A donor in a parabolic dot

The confinement has ω_x = 0.25, ω_y = 0.25 and ω_z = 0.1. In effective atomic units and without spin, H = ½p² + 0.03125x² + 0.03125y² + 0.005z² − 1/r. Enclose E, the lowest level with L_z = m = 0 and even parity under z → −z, in the 3D continuum.

Bounds, including intermediate ones, are rounded outwards (lower ones down, upper ones up), and each ε up to which W ≥ 0 is proved is rounded down. Gaps and percentages come from the printed numbers.

Expanded, H = H₀ − 1/r with H₀ = ½p² + 0.03125ρ² + 0.005z², where ρ² = x² + y². Its transverse frequency is 0.25. Its spectrum in the sector starts at E₀ = 0.25 + 0.5·0.1 = 0.3.

Dropping the harmonic terms leaves the Coulomb level n = 1, so E ≥ −1/2. Giving 0.465p² to the attraction puts its level n = 1 at −0.5/0.93. Then H₀ − 0.465p² starts at 0.3·√0.07 ≥ 0.0793. Together, E ≥ −0.4584. From above, the trial function e^(−λr) with nℓ = 1s has ⟨H⟩ = 0.5λ² − λ + 0.0675/λ², and λ = 1.1 gives E ≤ −0.4392.

To prove E ≥ ε, show that H − ε has no negative eigenvalue. For a share t of the kinetic energy, write H − ε = [t(p² + λ²)/2 − 1/r] + W. The bracket is diagonal in the Sturmians, which are Coulomb functions with the common exponent λ and ⟨1/r⟩ = 1. Its entries are tλn − 1, with n = radial nodes + ℓ + 1, so only the first few are negative. If W ≥ 0, then W ≥ WP(PWP)⁻¹PW for any projector P (Aronszajn), and with P on a few Sturmians that leaves a finite matrix. For one function φ, with w = ⟨s, Wφ⟩ on each Sturmian s, the determinant changes sign, so that one negative eigenvalue is lifted, if ⟨φ, Wφ⟩ + Σw²/(tλn − 1) < 0. Sturmians left out of a table have w = 0.

Take t = 0.801, λ = 1.2 and ε = −0.4434. Then H₀ − 0.4005p² starts at 0.3·√0.199 ≥ 0.13382. That is at least ε + tλ²/2 = 0.13332, so W ≥ 0. For the single Sturmian φ with nℓ = 1s,
  Wφ = [0.2388/r − 0.2766 + 0.03125ρ² + 0.005z²]φ.
The table has each operator's element between s and φ at λ = 1. By scaling, w is their sum with the weights −0.2766/1.2 = −0.2305, 0.03125/1.2³ ≈ 0.018084 and 0.005/1.2³ ≈ 0.0028935, plus 0.2388 for s = φ.
s (nℓ) | overlap | ρ² | z² | w | tλn − 1 | w²/(tλn − 1)
1s | 1 | 2 | 1 | 0.04736 | −0.0388 | −0.05781
2s | −√2/2 | −3√2 | −3√2/2 | 0.08013 | 0.9224 | 0.006961
3s | 0 | 2√3 | √3 | 0.06766 | 1.8836 | 0.002430
3d | 0 | −√6 | √6 | −0.03721 | 1.8836 | 7.351e-4
4s | 0 | −1 | −1/2 | −0.01953 | 2.8448 | 1.3e-4
4d | 0 | 1 | −1 | 0.01519 | 2.8448 | 8.1e-5
The last column and ⟨φ, Wφ⟩ = 0.04736 add up to −1.1e-4 < 0. That lifts the bracket's only negative entry, so E ≥ −0.4434.

Now P takes all Sturmians with n ≤ N. The upper bound is Rayleigh–Ritz's in the same shells, with its own λ, and both are checked in interval arithmetic.
N | functions | λ | t | lower | upper | gap/binding | seconds, given λ
1 | 1 | 1.2 | 0.801 | −0.44332 | −0.4392 | 0.0055 | 0.01
2 | 2 | 1.5 | 0.568 | −0.44321 | −0.4417 | 0.0020 | 0.01
3 | 4 | 1.2 | 0.801 | −0.442958 | −0.44282 | 1.9e-4 | 0.01
5 | 9 | 1.2 | 0.801 | −0.4429394 | −0.4429346 | 6.5e-6 | 0.01
7 | 16 | 1.5 | 0.5688 | −0.44293757 | −0.44293714 | 5.8e-7 | 0.02
The binding energy obeys 0.74293714 ≤ E₀ − E ≤ 0.74293757, and relative gaps use its lower end. The earlier lower bounds fall short of the best upper one by 7.7% (free atom), 2.1% (shared kinetic energy) and 0.062% (one-function projection).

Perturbation theory from −1/2 adds 0.0675 at first order, and −0.016327 (ℓ = 0) and −0.0022969 (ℓ = 2) at second order. Its total, −0.45112, is below the best lower bound by 1.1% of the binding energy.

At N = 3 and λ = 1.2, a small t leaves more Sturmians with tλn < 1, and a large t makes W ≥ 0 fail sooner:
t | 1/(tλ) | W ≥ 0 is proved up to ε = | lower
0.08 | 10.4 | 0.2301 | none found
0.2 | 4.17 | 0.1243 | none found
0.4 | 2.08 | −0.0557 | −0.44346
0.801 | 1.04 | −0.4429 | −0.442958
0.9 | 0.926 | −0.5532 | −0.554

The best Ritz function's moments (uncertified), with the first trial's in brackets, are ⟨1/r⟩ ≈ 1.09 (1.10), ⟨ρ²⟩ ≈ 1.48 (1.65) and ⟨z²⟩ ≈ 0.837 (0.826). The weights of ℓ = 0 and 2 are 0.99904 and 9.6e-4.

Other levels, bounded the same way:
sector | level | lower | upper | level − E ≥ | ≤
m = 0, odd in z | 1 | 0.06797 | 0.06798 | 0.51090 | 0.51092
m = 1, even in z | 1 | 0.16230 | 0.16231 | 0.60523 | 0.60525
m = 1, odd in z | 1 | 0.38796 | 0.38798 | 0.83089 | 0.83092

The sector's lowest level of H + gρ² is concave in g, and its slope is the mean ⟨ρ²⟩. So the chords between lower bounds at ±g and E ≤ −0.44293714 enclose that mean.
g | lower at g | lower at −g | mean ≥ | ≤
0.009 | −0.42994659 | −0.45663219 | 1.443 | 1.522
0.0009 | −0.44160937 | −0.44427298 | 1.4753 | 1.4843
0.00009 | −0.44280439 | −0.44307096 | 1.475 | 1.487